Raising a lower bound a few pairs of Majorana operators at a time: the π electrons of sulfur dioxide with its O1–S–O3 angle at 105°

Sulfur dioxide (O₂S, SMILES O=S=O, with its heavy atoms numbered from the left), with its O1–S–O3 angle set to 105°. Bond lengths in Å: O1–S, S–O3 1.43. We keep 4 electrons in 3 atom-centred combinations of RHF/cc-pVDZ orbitals, and freeze the other 28. They are 1 = p(O1), 2 = p(S), 3 = p(O3).

Let a_p and b_p remove an up and a down electron from orbital p, and E_pq = a_p†a_q + b_p†b_q. Then H = Σ h_pq E_pq + ½ Σ (pq|rs) (E_pq E_rs − δ_qr E_ps) is defined by these rounded integrals, with h_pq = h_qp and (pq|rs) = (qp|rs) = (rs|pq). Any others are set to zero. That can drop small repulsion integrals, apart from their mean field, which we add to h. With that and the rounding, this H is only a model of the active space. Energies are in millihartree.
h11 = −1651, h22 = −1509, h33 = −1651, h12 = −129, h23 = −129
(11|11) = 769, (11|22) = 329, (11|33) = 234, (22|22) = 511, (22|33) = 329, (33|33) = 769
(12|12) = 8, (23|23) = 8
(11|13) = 12, (11|23) = −7, (22|12) = 3, (22|13) = −5, (22|23) = 3, (33|12) = −7, (33|13) = 12
(12|23) = −2

Number the spin orbitals so that c_p = a_p and c_(p+3) = b_p. Take the Majorana operators x_j = c_j† + c_j and w_j = c_j† − c_j, the second without its usual factor of i, to keep everything real. They all anticommute, and x_j† = x_j, w_j† = −w_j, x_j² = 1 and w_j² = −1. The occupation of spin orbital j is (1 − x_j w_j)/2. Then H is the average of this sum and its image under the exchange of up and down, j ↔ j + 3:
−3414.75 + 707.5 x1w1 + 134.5 x1w2 − 8 x1w3 − 134.5 w1x2 + 8 w1x3 + 603.5 x2w2 + 134.5 x2w3 − 134.5 w2x3 + 707.5 x3w3 + 160.5 x1w1x2w2 − 3.5 x1w1x2w3 + 3.5 x1w1w2x3 + 117 x1w1x3w3 + 192.25 x1w1x4w4 + 6 x1w3x4w4 − 6 w1x3x4w4 + 164.5 x1w1x5w5 − 3.5 x1w1x5w6 + 3.5 x1w1w5x6 + 117 x1w1x6w6 − 1.5 x1x2w2w3 − 3.5 x1w2x3w3 + 2 x1w2x4w5 − 4 x1w2w4x5 + 1.5 x1w2x5w5 − x1w2x5w6 + x1w2w5x6 − 3.5 x1w2x6w6 − 2.5 x1w3x5w5 + 6 x1w3x6w6 + 1.5 w1x2w2x3 + 3.5 w1x2x3w3 + 2 w1x2w4x5 − 1.5 w1x2x5w5 + w1x2x5w6 − w1x2w5x6 + 3.5 w1x2x6w6 + 2.5 w1x3x5w5 − 6 w1x3x6w6 + 160.5 x2w2x3w3 + 127.75 x2w2x5w5 + 1.5 x2w3x5w5 − 1.5 w2x3x5w5 + 164.5 x2w2x6w6 + 2 x2w3x5w6 − 4 x2w3w5x6 + 2 w2x3w5x6 + 192.25 x3w3x6w6

E₀ is the lowest energy of this finite-basis H for N↑ = 2 up and N↓ = 2 down electrons. ⟨H⟩ is linear in the moments, the expectation values of products of Majorana operators. As H is real, we can take the state to be real. Then products that are minus their own adjoint have moment zero, and so do those that change N↑ by an odd number. We also average the state over the exchange, so that images have the same moment. Minimizing ⟨H⟩ over all values of the moments that meet a chosen set of necessary conditions is a semidefinite program, and gives a lower bound (the moment or sum-of-squares hierarchy, or bootstrap).

The conditions that we impose are:
- Box bounds: every moment is within ±1.
- The square O†O has ⟨O†O⟩ ≥ 0 for every real combination O of the operators in a chosen basis, so that their moment matrix ⟨A†B⟩ is positive semidefinite. The basis can hold 1 and any product of two Majorana operators. The matrix has two blocks: mixed, for those that change N↑ by one, and same-spin, for the others. A moment enters the program when it first appears in H or in a condition, so a larger basis can bring new unknowns. So we test a candidate on the known part of its matrix, leaving out the operators whose products with it are new moments.
- Sum rules: ⟨(2N↑ − 4)P⟩ = ⟨(2N↓ − 4)P⟩ = 0 for every operator P that the basis can hold, where 2N↑ = 3 − x1w1 − x2w2 − x3w3 and 2N↓ = 3 − x4w4 − x5w5 − x6w6.

This H is small enough to diagonalize, so we do that first. To make a trial state, we take the main kets of the exact lowest state, and optimize and round their amplitudes. This trial state, which we don't normalize, gives an upper bound. Its kets give the occupations of the spin orbitals, whose creators stand in that order.
ψ = 50|101101⟩ + 41|101110⟩ + 41|110101⟩ + 41|011101⟩ + 41|101011⟩ + 35|011110⟩ + 35|110011⟩ + 13|110110⟩ + 13|011011⟩
Its energy is U ≈ −4594.622. By the gap we mean U minus the lower bound, and by a gain or loss a rise or fall of the lower bound. We also use E₀ to judge our progress and decide when to stop.

We start with these operators in the basis:
Block same-spin: 1, x1w1, x2w2, x3w3, x4w4, x5w5, x6w6
The bound is then −5022.

At each step we look for single operators or small groups that would rule out the current minimizer, and shortlist them, mainly by cheap estimates that use ψ. We try each candidate by solving again, and keep the one that raises the bound most per operator. Those that we show or work through are picked afterwards: the winner, and a sample that favours large gains and violations. Choices are made before rounding, and ties or very near ties are broken arbitrarily. Gains, losses and computed bounds follow from the rounded gaps, so a very small gain or loss shows as zero. Moments, matrix entries, weights and other diagnostics are each rounded from unrounded values, so they can disagree in the last digits, or show as zero when small. Numbers are computed in floating point unless they are called proved. Proved bounds are rounded outwards, and the windows between them come from the printed numbers. By the minimizer we mean the optimal moments, taken near their analytic centre if they aren't unique.

The dual solution is a certificate: it writes ⟨H⟩ as the bound plus nonnegative terms, such as weighted squares. A term's slack is its value in ψ, so the slacks add up to the gap and show where the bound, or ψ, falls short. In a tight certificate, an operator's square can therefore have a large weight only if the operator nearly annihilates ψ. A certificate's split into squares isn't unique, so squares that we quote in different places can come from different splits. In tables, O combines the new operators, and perhaps some already in the basis, so that its square has a negative average at the minimizer.

Step 1. The gap is 427. We try 31 candidates, and show 6.
Terms with most slack, taking at most one from each block: the square of x3w3 + x6w6 + 0.5 x2w2 + 1 + … with weight 134 has 90; 69(1 + ⟨x1w2⟩) has 23.
The off-diagonal moments that lower the minimizer's energy most, relative to ψ, are ⟨x1w2⟩ = −1 (−0.67 in ψ; coefficient 134.5 in ⟨H⟩, counting every term with this moment), ⟨w1x2⟩ = 1 (0.67 in ψ; coefficient −134.5 in ⟨H⟩), ⟨x2w3⟩ = −1 (−0.67 in ψ; coefficient 134.5 in ⟨H⟩) and ⟨w2x3⟩ = 1 (0.67 in ψ; coefficient −134.5 in ⟨H⟩).
add | O | ⟨O†O⟩ | in ψ | gain
x1x2 | x1x2 − 0.9 x2w2 − 0.8 x5w5 + 0.7 x1w1 | −1.7 | 1.2 | 130
x1w2 | x1w2 − 0.9 x3w3 − 0.9 x6w6 | −2.1 | 1.1 | 48
x1w3 | x1w3 − 0.8 x5w5 − 0.8 | −1.2 | 1.4 | 11
x2w3, w5x6 | x2w3 − w5x6 − 0.9 x1w1 − 0.9 x4w4 | −6.7 | 1.4 | 59
w4w5 | w4w5 + 0.9 x5w5 + 0.8 x2w2 − 0.7 x4w4 | −1.7 | 1.2 | 130
w1x4, w1w5, x2x4 | w1x4 + w1w5 + x2x4 | −3.0 | 1.1 | 8
We keep x1x2. To see why x1x2 and x2w2 go together, note that x1x2|011101⟩ = x2w2|101101⟩. These kets have amplitudes 41 and 50 in ψ, so they cancel in x1x2 − 0.82 x2w2. Its square averages to 0.58 in ψ, against 1.0 for x1x2 alone. The new certificate has x1x2 in the square of x2w2 − 0.76 x1x2 + 0.74 x3w3 + 0.78 + …, with weight 181.

Step 2. The gap is 296.8. We try 28 candidates, and show 10.
Off the diagonal, the energy is lowered most by ⟨x2w3⟩ = −1 (−0.67 in ψ; coefficient 134.5 in ⟨H⟩), ⟨w2x3⟩ = 1 (0.67 in ψ; coefficient −134.5 in ⟨H⟩), ⟨x1w2⟩ = −0.76 (−0.67 in ψ; coefficient 134.5 in ⟨H⟩) and ⟨w1x2⟩ = 0.76 (0.67 in ψ; coefficient −134.5 in ⟨H⟩).
The minimizer has ⟨x1w3⟩ = 1 (0.43 in ψ; coefficient −8 in ⟨H⟩), ⟨w1x3⟩ = −1 (−0.43 in ψ; coefficient 8 in ⟨H⟩), ⟨x3w3x6w6⟩ = −0.62 (0.03 in ψ), ⟨x1w1x3w3⟩ = −0.19 and ⟨x1w1x6w6⟩ = 0.52. For O = x1x3 + 0.8 x3w3 − 0.7 x1w1 + 0.6 x6w6,
⟨O†O⟩ = 2.49 − 1.6⟨x1w3⟩ + 1.4⟨w1x3⟩ − 1.12⟨x1w1x3w3⟩ + 0.96⟨x3w3x6w6⟩ − 0.84⟨x1w1x6w6⟩ = 2.49 − 1.60 − 1.40 + 0.21 − 0.60 − 0.44 = −1.34, against 0.93 in ψ.
Adding x1x3 would constrain ⟨x1w3⟩ and ⟨w1x3⟩, whose box-bound terms have slack 2 + 2 = 4. It gains 24.1.
Other candidates:
add | O | ⟨O†O⟩ | in ψ | gain
x1w2 | x1w2 − x6w6 − 0.8 x3w3 | −1.6 | 1.2 | 6.5
w1w3 | w1w3 − 0.7 x1x2 − 0.7 x3w3 | −0.82 | 0.44 | 132.6
w2x3, x5w6 | w2x3 − x5w6 + 0.8 x1w1 + 0.8 x4w4 | −5.5 | 1.3 | 94.1
w2w3 | w2w3 − 0.7 x1x2 + 0.7 x3w3 | −0.82 | 0.44 | 152.1
w4x6 | w4x6 + 0.8 x2w2 + 0.8 | −1.2 | 1.4 | 12.3
x5x6 | x5x6 − 0.8 x6w6 + 0.7 x5w5 − 0.6 x3w3 | −1.1 | 1.0 | 133.6
x5w6 | x5w6 − 0.8 x1w1 − 0.8 x4w4 | −1.3 | 0.95 | 51.0
w5x6 | w5x6 + 0.8 x1w1 + 0.8 x4w4 | −1.3 | 0.95 | 51.0
x2w5, x2x6, w3w5 | x2w5 + x2x6 + w3w5 | −3.0 | 1.1 | 8.0
We keep w2w3. Note that w2w3|110101⟩ = −x3w3|101101⟩. These kets have amplitudes 41 and 50 in ψ, so they cancel in w2w3 + 0.82 x3w3. Its square averages to 0.58 in ψ, against 1.0 for w2w3 alone. The new certificate has w2w3 in the square of x3w3 + 0.92 w2w3 − 0.2 x2w2 + 0.63 + …, with weight 125, and its cross terms with w2w3 supply 46 of the coefficient 134.5 of ⟨x2w3⟩ in ⟨H⟩.

Step 3. The gap is 144.7. We try 24 candidates, and show 10.
Off the diagonal, the energy is lowered most by ⟨x1w2⟩ = −0.74 (−0.67 in ψ; coefficient 134.5 in ⟨H⟩), ⟨w1x2⟩ = 0.74 (0.67 in ψ; coefficient −134.5 in ⟨H⟩), ⟨x2w3⟩ = −0.74 (−0.67 in ψ; coefficient 134.5 in ⟨H⟩) and ⟨w2x3⟩ = 0.74 (0.67 in ψ; coefficient −134.5 in ⟨H⟩).
The minimizer has ⟨w1x2x5w5⟩ = 1 (0.01 in ψ; coefficient −1.5 in ⟨H⟩), ⟨w1x2x6w6⟩ = −1 (−0.19 in ψ; coefficient 3.5 in ⟨H⟩), ⟨w1x2x3w3⟩ = −0.74, ⟨x2w2x3w3⟩ = −0.41, ⟨x2w2x6w6⟩ = 0.23 and ⟨x3w3x6w6⟩ = −0.27. For O = w4x5 − 0.6 x2w2 + 0.6 x3w3 + 0.6 x6w6,
⟨O†O⟩ = 2.08 − 1.2⟨w1x2x5w5⟩ + 1.2⟨w1x2x6w6⟩ + 1.2⟨w1x2x3w3⟩ − 0.72⟨x2w2x3w3⟩ − 0.72⟨x2w2x6w6⟩ + 0.72⟨x3w3x6w6⟩ = 2.08 (diagonal) − 3.35 (cross terms) = −1.27, against 1.4 in ψ.
Adding w4x5 gains 5.1.
Other candidates:
add | O | ⟨O†O⟩ | in ψ | gain
x1x3 | w2w3 − 0.6 x1x3 − 0.6 x2w2 + 0.3 x3w3 | −0.17 | 0.13 | 31.3
x1w3 | x1w3 + 0.8 x1x2 − 0.8 x5w5 + 0.6 x1w1 | −1.1 | 0.65 | 29.3
w1w2 | x2w2 + 0.8 w1w2 − 0.6 x1x2 − 0.5 x1w1 − 0.5 w2w3 | −0.40 | 0.24 | 38.1
w1w3 | x1x2 − 0.6 w1w3 − 0.6 x2w2 + 0.3 x1w1 | −0.17 | 0.13 | 31.3
x2w3 | x2w3 − 0.6 x1w1 − 0.6 x4w4 + 0.6 x5w5 | −1.3 | 1.4 | 6.6
w2x3, x5w6 | w2x3 − x5w6 + 0.8 x1w1 + 0.8 x4w4 | −4.6 | 1.3 | 27.4
w2x3, w5x6 | w2x3 + w5x6 + 0.8 x1w1 + 0.8 x4w4 | −4.6 | 1.3 | 30.7
x4w5 | x4w5 + 0.6 x2w2 − 0.6 x3w3 − 0.6 x6w6 | −1.3 | 1.4 | 5.1
x2x6, w3w5, w3x6 | x2x6 + w3w5 + 0.9 w3x6 | −1.9 | 1.2 | 4.4
We keep w1w2.

Step 4. The gap is 106.6. We try 24 candidates, and show 10.
Off the diagonal, the energy is lowered most by ⟨x1w2w4x5⟩ = 1 (−0.39 in ψ; coefficient −4 in ⟨H⟩), ⟨x2w3w5x6⟩ = 1 (−0.39 in ψ; coefficient −4 in ⟨H⟩) and ⟨x2w3⟩ = −0.693 (−0.669 in ψ; coefficient 134.5 in ⟨H⟩).
The minimizer has ⟨w1x3x5w5⟩ = −1 (−0.13 in ψ; coefficient 2.5 in ⟨H⟩), ⟨x1w2⟩ = −0.61, ⟨w2x3⟩ = 0.69 and ⟨x1w1x5w5⟩ = 0.25. For O = w1x3 + 0.8 x5w5 + 0.7 w1w2 − 0.5 x1w1,
⟨O†O⟩ = 2.38 + 1.6⟨w1x3x5w5⟩ − 1.4⟨w2x3⟩ − 0.8⟨x1w1x5w5⟩ + 0.7⟨x1w2⟩ = 2.38 − 1.60 − 0.97 − 0.20 − 0.43 = −0.82, against 0.71 in ψ.
Adding w1x3 would constrain ⟨w1x3x5w5⟩, whose box-bound term has slack 7. It gains 11.2.
Other candidates:
add | O | ⟨O†O⟩ | in ψ | gain
x1w2, w4x5 | x1w2 − w4x5 − 0.8 x3w3 − 0.8 x6w6 | −4.1 | 1.3 | 14.7
x1w3 | x1w3 − 0.8 x5w5 + 0.7 x1x2 + 0.5 x1w1 | −0.81 | 0.71 | 14.6
w1x2, x4w5 | w1x2 − x4w5 + 0.8 x3w3 + 0.8 x6w6 | −4.1 | 1.3 | 14.7
w1w3 | x2w2 − 0.6 x1x2 − 0.5 w2w3 + 0.4 w1w3 + 0.3 w1w2 + 0.3 x5w5 | −0.030 | 0.12 | 7.1
x2x3 | x2w2 + 0.7 x2x3 − 0.7 w2w3 + 0.6 x1w1 − 0.5 x3w3 − 0.5 x6w6 | −0.33 | 0.14 | 21.1
x4w5 | x4w5 + 0.8 x2w2 − 0.8 x3w3 − 0.7 w2w3 | −1.5 | 1.6 | 4.8
x5w6 | x5w6 − 0.6 x1w1 + 0.6 x2w2 − 0.6 x4w4 | −1.2 | 1.4 | 5.1
w5x6 | w5x6 + 0.6 x1w1 − 0.6 x2w2 + 0.6 x4w4 | −1.2 | 1.4 | 5.1
x2w5, x2x6, w3x6 | x2w5 + w3x6 + 0.9 x2x6 | −1.7 | 1.2 | 3.8
We keep x2x3. The new certificate has x2x3 in the square of x3w3 + 0.59 x6w6 − 0.47 x2x3 + 0.74 + …, with weight 137, and its cross terms with x2x3 supply 130 of the coefficient 134.5 of ⟨x2w3⟩ in ⟨H⟩.

Step 5. The gap is 85.5. We try 24 candidates.
Terms with most slack: the square of x2w2 + 0.41 x5w5 − 0.34 x1x2 + 0.34 w1w2 + … with weight 109 has 15; 8.5(1 − ⟨x1w3x5w5⟩) has 7.
As a check, we then solve for each operator not yet in block same-spin, with these gains: x1w2 → 4.9; x1x3 → 0.2; x1w3 → 8.9; w1x2 → 4.9; w1x3 → 8.9; w1w3 → 0.2; x2w3 → 4.9; w2x3 → 4.9; x4x5 → 0.0; x4w5 → 4.7; x4x6 → 0.0; x4w6 → 7.3; w4x5 → 4.7; w4w5 → 0.0; w4x6 → 7.3; w4w6 → 0.0; x5x6 → 0.0; x5w6 → 4.7; w5x6 → 4.7; w5w6 → 0.0.
The best of these is also the best of our candidates. We keep x1w3. The new certificate has x1w3 in the square of x2w2 + 0.47 x5w5 − 0.37 x1x2 − 0.1 x1w3 + 0.12 + …, with weight 95, and its cross terms with x1w3 supply −2.1 of the coefficient −8 of ⟨x1w3⟩ in ⟨H⟩.

Step 6. The gap is 76.6. We try 23 candidates, and show 12.
(a) The minimizer has ⟨w1x3x5w5⟩ = −1 (−0.13 in ψ; coefficient 2.5 in ⟨H⟩), ⟨x1w2⟩ = −0.61, ⟨w2x3⟩ = 0.61 and ⟨x1w1x5w5⟩ = 0.25. For O = w1x3 + 0.9 x5w5 + 0.7 w1w2 − 0.5 x1w1,
⟨O†O⟩ = 2.55 + 1.8⟨w1x3x5w5⟩ − 1.4⟨w2x3⟩ − 0.9⟨x1w1x5w5⟩ + 0.7⟨x1w2⟩ = 2.55 − 1.80 − 0.85 − 0.23 − 0.43 = −0.76, against 0.85 in ψ.
Adding w1x3 would constrain ⟨w1x3x5w5⟩, whose box-bound term has slack 7. It gains 7.5.
(b) The minimizer has ⟨x2w3w5x6⟩ = 1 (−0.39 in ψ; coefficient −4 in ⟨H⟩) and ⟨x2w3⟩ = −0.61. For O = x2x6 + w3w5 + 0.8 x2w5,
⟨O†O⟩ = 2.64 − 2⟨x2w3w5x6⟩ − 1.6⟨w2x3⟩ + 1.6⟨x2w3⟩ = 2.64 − 2.00 − 0.98 − 0.98 = −1.32, against 1.3 in ψ.
Adding x2w5, x2x6 and w3w5 would constrain ⟨x2w3w5x6⟩, whose box-bound term has slack 6. They gain 2.9.
Gains from other candidates: x1w2 and x4w5 → 7.3; x1w2 and w4x5 → 13.3; w1x2 → 4.4; w1x2 and x4w5 → 13.3; x2w3 → 4.4; x2w3 and w5x6 → 13.3; w2x3 and x5w6 → 13.3; x4w5 → 4.5; w4x5 → 4.5; w4x6 → 6.6.
We keep w1x3.

Step 7. The gap is 69.1. We try 23 candidates, and show 13.
(a) The minimizer has ⟨x1w2w4x5⟩ = 1 (−0.39 in ψ; coefficient −4 in ⟨H⟩), ⟨x1w2x6w6⟩ = 1 (0.19 in ψ; coefficient −3.5 in ⟨H⟩), ⟨w1x2x6w6⟩ = −1 (−0.19 in ψ; coefficient 3.5 in ⟨H⟩), ⟨x1w2x3w3⟩ = 0.61, ⟨w1x2x3w3⟩ = −0.61 and ⟨x3w3x6w6⟩ = −0.16. For O = x1w2 − w4x5 − 0.8 x3w3 − 0.8 x6w6,
⟨O†O⟩ = 3.28 − 2⟨x1w2w4x5⟩ − 1.6⟨x1w2x3w3⟩ − 1.6⟨x1w2x6w6⟩ + 1.6⟨w1x2x6w6⟩ + 1.6⟨w1x2x3w3⟩ + 1.28⟨x3w3x6w6⟩ = 3.28 (diagonal) − 7.36 (cross terms) = −4.08, against 1.3 in ψ.
Adding x1w2 and w4x5 would bring in the new moments ⟨x1w3w4x5⟩ and ⟨w1x3w4x5⟩, and constrain ⟨x1w2w4x5⟩, ⟨x1w2x6w6⟩, ⟨w1x2x6w6⟩, ⟨x1w2x5w5⟩ and ⟨w1x2x5w5⟩, whose box-bound terms have slack 6 + 3 + 3 + 1 + 1 = 14. They gain 13.0, and separately they gain 4.1 and 4.5.
(b) The minimizer has ⟨x2w3w5x6⟩ = 1 (−0.39 in ψ; coefficient −4 in ⟨H⟩), ⟨x1w1x5w6⟩ = 1 (0.19 in ψ; coefficient −3.5 in ⟨H⟩) and ⟨x1w1w2x3⟩ = −0.61. For O = x5w6 − 0.9 x1w1 − 0.9 w2x3,
⟨O†O⟩ = 2.62 − 1.8⟨x1w1x5w6⟩ − 1.8⟨x2w3w5x6⟩ + 1.62⟨x1w1w2x3⟩ = 2.62 − 1.80 − 1.80 − 0.99 = −1.97, against 1.9 in ψ.
Adding w2x3 and x5w6 would bring in the new moments ⟨x1w3x5w6⟩ and ⟨w1x3x5w6⟩, and constrain ⟨x2w3w5x6⟩, ⟨x1w1x5w6⟩, ⟨x1w1w5x6⟩, ⟨x2w3x5w5⟩ and ⟨w2x3x5w5⟩, whose box-bound terms have slack 6 + 3 + 3 + 1 + 1 = 14. They gain 13.0, and separately they gain 4.1 and 4.5.
Gains from other candidates: x1w2 → 4.1; x1w2, w1x2 and w4x5 → 16.4; x1w2, x4w5 and w4x5 → 17.2; x1x3 → 3.4; w1x2 and x4w5 → 13.0; w1w3 → 3.4; x2w3 → 4.1; x2w3 and w5x6 → 13.0; w2x3 and w5x6 → 7.8; x4w5 → 4.5; x2w5, x2x6 and w3x6 → 2.9.
We keep x1w2 and w4x5. The new certificate has x1w2 in the square of x1w2 + 0.88 w1w2 + 0.69 x2w2 − 0.58 w4x5 + …, with weight 3.5, and its cross terms with x1w2 supply all of the coefficient −4 of ⟨x1w2w4x5⟩ in ⟨H⟩.

Step 8. The gap is 56.1. We try 23 candidates, and show 12.
(a) The minimizer has ⟨x2w3w5x6⟩ = 1 (−0.39 in ψ; coefficient −4 in ⟨H⟩), ⟨x1w1x5w6⟩ = 1 (0.19 in ψ; coefficient −3.5 in ⟨H⟩), ⟨x1w1w5x6⟩ = −1 (−0.19 in ψ; coefficient 3.5 in ⟨H⟩), ⟨x1w1x2w3⟩ = 0.61, ⟨x1w1w2x3⟩ = −0.61 and ⟨x1w1x4w4⟩ = −0.17. For O = x2w3 − w5x6 − 0.8 x1w1 − 0.8 x4w4,
⟨O†O⟩ = 3.28 − 2⟨x2w3w5x6⟩ − 1.6⟨x1w1x2w3⟩ − 1.6⟨x1w1x5w6⟩ + 1.6⟨x1w1w5x6⟩ + 1.6⟨x1w1w2x3⟩ + 1.28⟨x1w1x4w4⟩ = 3.28 (diagonal) − 7.37 (cross terms) = −4.09, against 1.3 in ψ.
Adding x2w3 and w5x6 would bring in the new moments ⟨x1w3w5x6⟩ and ⟨w1x3w5x6⟩, and constrain ⟨x2w3w5x6⟩, ⟨x1w1x5w6⟩, ⟨x1w1w5x6⟩, ⟨x2w3x5w5⟩ and 3 more, whose box-bound terms have slack 6 + 3 + 3 + 1 + 2 = 15. They gain 14.7, and separately they gain 4.9 and 5.3.
(b) For O = x5w6 − 0.9 x1w1 − 0.9 w2x3,
⟨O†O⟩ = 2.62 − 1.8⟨x1w1x5w6⟩ − 1.8⟨x2w3w5x6⟩ + 1.62⟨x1w1w2x3⟩ = 2.62 − 1.80 − 1.80 − 0.99 = −1.97, against 1.9 in ψ.
Adding w2x3 and x5w6 would bring in the new moments ⟨x1w3x5w6⟩ and ⟨w1x3x5w6⟩, and constrain ⟨x2w3w5x6⟩, ⟨x1w1x5w6⟩, ⟨x1w1w5x6⟩, ⟨x2w3x5w5⟩ and 3 more, whose box-bound terms have slack 6 + 3 + 3 + 1 + 2 = 15. They gain 14.7, and separately they gain 4.9 and 5.0.
Gains from other candidates: x1x3 → 4.0; w1w3 → 4.0; x2w3 → 4.9; x2w3, x5w6 and w5x6 → 19.4; w2x3 → 4.9; w2x3, x5w6 and w5x6 → 19.4; w2x3 and w5x6 → 9.5; x5w6 → 5.0; w5x6 → 5.3; x2x6, w3w5 and w3x6 → 3.0.
We keep x2w3 and w5x6. Note that x2w3|110101⟩ = −|101101⟩. These kets have amplitudes 41 and 50 in ψ, so they cancel in x2w3 + 0.82. Its square averages to 0.58 in ψ, against 1.0 for x2w3 alone. The new certificate has x2w3 in the square of x2w2 + 0.94 x2w3 − 0.53 w5x6 + 1.07 + …, with weight 4.0, and its cross terms with x2w3 supply all of the coefficient −4 of ⟨x2w3w5x6⟩ in ⟨H⟩.

Step 9. The gap is 41.4. We try 22 candidates, and show 8.
Terms with most slack: the square of x2w2 + 0.54 x5w5 + 0.35 w1w2 + 0.35 x2x3 + … with weight 82 has 16.
Off the diagonal, the energy is lowered most by ⟨x1w2x4w5⟩ = −1 (0.39 in ψ; coefficient 2 in ⟨H⟩), ⟨w1x2w4x5⟩ = −1 (0.39 in ψ; coefficient 2 in ⟨H⟩), ⟨x2w3x5w6⟩ = −1 (0.39 in ψ; coefficient 2 in ⟨H⟩) and ⟨w2x3w5x6⟩ = −1 (0.39 in ψ; coefficient 2 in ⟨H⟩).
add | O | ⟨O†O⟩ | in ψ | gain
w1x2 | w1x2 + 0.8 w4x5 − 0.8 w5x6 | −1.5 | 1.4 | 4.2
w1w3 | w1w3 + 0.8 x1w1 + 0.7 x1w3 − 0.7 x3w3 + 0.6 x4w4 − 0.5 w1w2 | −0.12 | 0.22 | 4.1
x4w5 | x4w5 + 0.8 x1w2 − 0.8 x2w3 | −1.5 | 1.4 | 4.7
x4w5, x5w6 | x1w2 − x2w3 + x4w5 − x5w6 | −5.9 | 1.5 | 8.3
x5w6 | x5w6 − 0.8 x1w2 + 0.8 x2w3 | −1.5 | 1.4 | 4.7
x1x4, x1w5, w2w5 | x1x4 + w2w5 + 0.8 x1w5 | −1.3 | 1.3 | 1.5
x2x5, w3x5, w3w6 | x2x5 + w3w6 + 0.8 w3x5 | −1.3 | 1.3 | 1.5
x2w6, w3x5, w3w6 | x2w6 + w3x5 + 0.8 w3w6 | −1.3 | 1.3 | 1.5
We keep x4w5.

If a square averages to −v at the minimizer, forcing it up to zero should raise the bound by about kv²/2, where k is its stiffness. A new operator often gains more than that, since it allows other squares too. One extra solve gives the stiffness of every square: 1/k = gᵀ(∇²Φ)⁻¹g, where g is the gradient of that average with respect to the independent moments, and Φ = −μ Σ log det is the interior-point solver's barrier, summed over the blocks and scalar inequalities, at the central path's point with μ = gap/200. These estimates can be a poor guide, so we leave them out at steps where box bounds account for much of the gap, and out of a step's table, or its set of worked examples, if that has an estimate far above the gap.

Step 10. The gap is 36.7. We try 22 candidates, and show 10.
add | lowest eigenvector of the enlarged matrix | eigenvalue −v | eigenvector's square in ψ | k | kv²/2 | gain
x1x3 | 0.4 x1x3 − 0.4 x1w1 + 0.4 x3w3 − 0.3 x2x3 + … | −0.046 | 0.022 | 1500 | 1.6 | 2.9
w1x2 | 0.7 w1x2 + 0.6 w4x5 − 0.4 w5x6 − 0.2 x1w3 + … | −1.0 | 0.19 | 15 | 7.5 | 3.0
w1x2, w2x3 | 0.5 w1x2 + 0.5 w4x5 − 0.5 w2x3 − 0.5 w5x6 + … | −1.5 | 0.20 | 6.2 | 7.0 | 6.3
w1w3 | 0.4 w1w3 − 0.4 x3w3 + 0.4 x1w1 − 0.3 w1w2 + … | −0.045 | 0.022 | 1400 | 1.4 | 2.9
w2x3 | 0.7 w2x3 + 0.6 w5x6 − 0.4 w4x5 + 0.2 w2w3 + … | −1.0 | 0.20 | 16 | 8.0 | 3.5
x4x5 | 0.5 x4x5 + 0.4 w4x5 + 0.4 w1x3 − 0.3 x2w3 + … | −0.12 | 0.091 | 33 | 0.2 | 0.5
x4x6 | 0.5 x4x6 + 0.4 x4w5 + 0.4 w1x3 + 0.3 w4x5 + … | −0.072 | 0.089 | 16 | <0.1 | 0.0
w4w6 | 0.4 w4x5 + 0.4 w4w6 − 0.4 x2w3 + 0.4 w1x3 + … | −0.10 | 0.090 | 30 | 0.2 | 0.2
x5w6 | 0.6 x2w3 + 0.6 x5w6 − 0.2 x4w5 + 0.2 + … | −0.82 | 0.21 | 28 | 9.4 | 3.6
w1x5, x2w4, x2x5 | 0.6 w1x5 + 0.6 x2w4 + 0.5 x2x5 | −0.50 | 0.47 | 40 | 5.0 | 1.4
We keep x5w6.

Step 11. The gap is 33.1. We try 22 candidates, and show 6.
add | eigenvector | −v | in ψ | k | kv²/2 | gain
x1x3 | 0.4 x1x3 + 0.4 x1w2 − 0.4 x2x3 − 0.3 x2w3 + … | −0.038 | 0.016 | 1500 | 1.1 | 2.4
w1x2 | 0.7 w1x2 + 0.6 w4x5 − 0.4 w5x6 − 0.2 x1w3 + … | −1.0 | 0.19 | 17 | 8.5 | 2.9
w2x3 | 0.7 w2x3 + 0.6 w5x6 − 0.4 w4x5 − 0.2 x1w3 + … | −1.0 | 0.19 | 17 | 8.5 | 2.9
w1w4, w1x5, x2w4 | 0.6 w1x5 + 0.6 x2w4 + 0.5 w1w4 | −0.50 | 0.47 | 44 | 5.5 | 1.5
w2x4, w2w5, x3x6 | 0.7 w2w5 + 0.6 x3x6 + 0.4 w2x4 | −0.17 | 1.0 | 36 | 0.5 | 0.4
w2w5, x3w5, x3x6 | 0.6 w2w5 + 0.6 x3x6 + 0.5 x3w5 | −0.50 | 0.47 | 44 | 5.5 | 1.5
We keep w1x2.

Step 12. The gap is 30.2. We try 22 candidates, and show 6.
Terms with most slack: the square of x3w3 + 0.7 x6w6 + 0.59 x2w2 + 0.87 + … with weight 188 has 13; 2.0(1 + ⟨w2x3w5x6⟩) has 2.8.
Off the diagonal, the energy is lowered most by ⟨w2x3w5x6⟩ = −1 (0.39 in ψ; coefficient 2 in ⟨H⟩), ⟨x1w2w4x5⟩ = −0.10 (−0.39 in ψ; coefficient −4 in ⟨H⟩) and ⟨x2w3w5x6⟩ = −0.13 (−0.39 in ψ; coefficient −4 in ⟨H⟩).
add | eigenvector | −v | in ψ | k | kv²/2 | gain
x1x3 | 0.4 x1x3 − 0.3 x2x3 − 0.3 x2w3 − 0.3 x1w1 + … | −0.045 | 0.022 | 720 | 0.7 | 2.6
w2x3 | 0.7 w2x3 + 0.6 w5x6 − 0.2 x1w3 − 0.2 w4x5 + … | −0.81 | 0.21 | 24 | 7.9 | 2.4
x4x6 | 0.5 w5x6 + 0.4 x4x6 + 0.4 x5w6 + 0.3 w1x3 + … | −0.023 | 0.12 | 22 | <0.1 | 0.1
w2w5, w2x6, x3w5 | 0.6 w2x6 + 0.6 x3w5 + 0.5 w2w5 | −0.50 | 0.47 | 48 | 6.0 | 1.5
w2w5, x3w5, x3x6 | 0.6 w2w5 + 0.6 x3x6 + 0.5 x3w5 | −0.50 | 0.47 | 48 | 6.0 | 1.5
w2w5, x3x6, w3x6 | 0.7 x3x6 + 0.6 w2w5 + 0.3 w3x6 | −0.11 | 1.1 | 35 | 0.2 | 0.3
We keep x1x3. The new certificate has x1x3 in the square of x3w3 + 0.66 x6w6 + 0.23 x1x3 + 0.86 + …, with weight 141.

Step 13, showing only what we keep:
step | gap | add | O | ⟨O†O⟩ | in ψ | gain
13 | 27.62 | w2x3 | w2x3 + w5x6 − 0.8 | −1.3 | 1.3 | 2.48

Step 14. The gap is 25.14. We try 26 candidates, and show 5.
Gains from some candidates: w1w3 → 0.51; x4x6, w4w6 and x5x6 → 0.30; x4w6 → 0.44; w4w5 and x5x6 → 0.12; w4x6 → 0.44.
A larger group can help where its members can't. So when progress is slow, we may also add many of a block's operators at once, and repeatedly drop those that the certificate needs least. Of the groups along the way that are small enough for one step (never over 14) and keep over 15% of the gain that the pruning starts with, we take the one that gains most per operator. Blocks that lack fewer than four operators are left out. A dash means that the operators added gain too little to be worth pruning, or that pruning left no such group.
block | missing operators | gain from all | group left by pruning | its gain | per operator
same-spin | 9 | 1.08 | – | – | –
mixed | 36 | 25.12 | x3x6, x3w6, w3x5, w3w5, w3x6, w3w6 | 11.74 | 1.96
We keep x3x6, x3w6, w3x5, w3w5, w3x6 and w3w6.

Step 15, showing only what we keep:
step | gap | add | O | ⟨O†O⟩ | in ψ | gain
15 | 13.40 | w4x6 | x3w3 + 0.6 w2w3 + 0.5 w5x6 − 0.4 x2x3 − 0.35 w4x6 − 0.2 x1x2 | −0.013 | 0.038 | 1.18

Step 16. The gap is 12.22. We try 23 candidates, and show 6.
Off the diagonal, the energy is lowered most by ⟨x1w2w4x5⟩ = −0.16 (−0.39 in ψ; coefficient −4 in ⟨H⟩), ⟨x1w2x4w5⟩ = 0.16 (0.39 in ψ; coefficient 2 in ⟨H⟩) and ⟨w1x2w4x5⟩ = 0.16 (0.39 in ψ; coefficient 2 in ⟨H⟩).
Gains from some candidates: w1w3 → 0.40; x4w6 → 0.31; w4w6 → 0.09; x1x6 and x1w6 → 0.27; x1x6, x1w6 and w3w4 → 0.27; x1x6, x2w5 and x2x6 → 0.16.
We again try pruning whole blocks.
block | missing operators | gain from all | group left by pruning | its gain | per operator
same-spin | 8 | 0.50 | – | – | –
mixed | 30 | 12.20 | w1x4, w1w4, x2x4, x2w4, x2x5, x2w5, w2x5, w2w5, x3x5, x3w5, w3x4, w3w4 | 9.59 | 0.80
We keep w1x4, w1w4, x2x4, x2w4, x2x5, x2w5, w2x5, w2w5, x3x5, x3w5, w3x4 and w3w4.

With 34 operators added, the bound is −4597.253 and the gap is 2.631. We stop here to keep the program small.

Gains from completing one block: same-spin → 1.033; mixed → 2.612.
Putting every allowed operator into the basis would leave a gap of 0.019.

To see which of the first 15 choices still matter, we take each out of the final basis in turn:
operators | gain when added | loss if removed now
x1x2 | 130 | 7.02
w2w3 | 152.1 | 2.41
w1w2 | 38.1 | 1.03
x2x3 | 21.1 | 3.01
x1w3 | 8.9 | 6.47
w1x3 | 7.5 | 1.58
x1w2, w4x5 | 13.0 | 3.39
x2w3, w5x6 | 14.7 | 3.26
x4w5 | 4.7 | 2.66
x5w6 | 3.6 | 0.079
w1x2 | 2.9 | 1.67
x1x3 | 2.6 | 1.78
w2x3 | 2.48 | 4.70
x3x6, x3w6, w3x5, w3w5, w3x6, w3w6 | 11.74 | 21.45
w4x6 | 1.18 | 0.79

The sum-of-squares certificate for the conditions that we chose, rounded to rational numbers and verified in exact arithmetic, proves E₀ ≥ −4597.253. These are some of its main squares:
weight | operator | slack
115 | w1w2 + x2w2 + 0.73 x3w3 + 0.74 + … | 1.99
54 | x3x6 + 0.99 x3w6 + 0.95 w3w6 + 0.94 w3x6 + … | 0.05
36 | x2x4 + 0.96 x2w4 + 0.82 w3w4 + 0.81 w3x4 + … | 0.11
23 | x3x5 + 0.98 x3w5 + 0.93 w3x5 + 0.93 w3w5 + … | 0.02
2.3 | x1x3 + 0.6 w1x3 − 0.58 w1x2 + 0.53 x1w3 + … | 0.31
2.2 | w3w6 + 0.95 w3x5 − 0.81 w3x4 − 0.78 w3w4 + … | 0.14
Note that w1w2|011101⟩ = −x2w2|101101⟩. These kets have amplitudes 41 and 50 in ψ, so they cancel in w1w2 + 0.82 x2w2. Its square averages to 0.58 in ψ, against 1.0 for w1w2 alone.

With the trial state, we have proved −4597.253 ≤ E₀ ≤ −4594.621, a window of 2.632. Our earlier diagonalization gave E₀ ≈ −4594.640, so the lower bound is off by 2.613 and the upper by 0.019.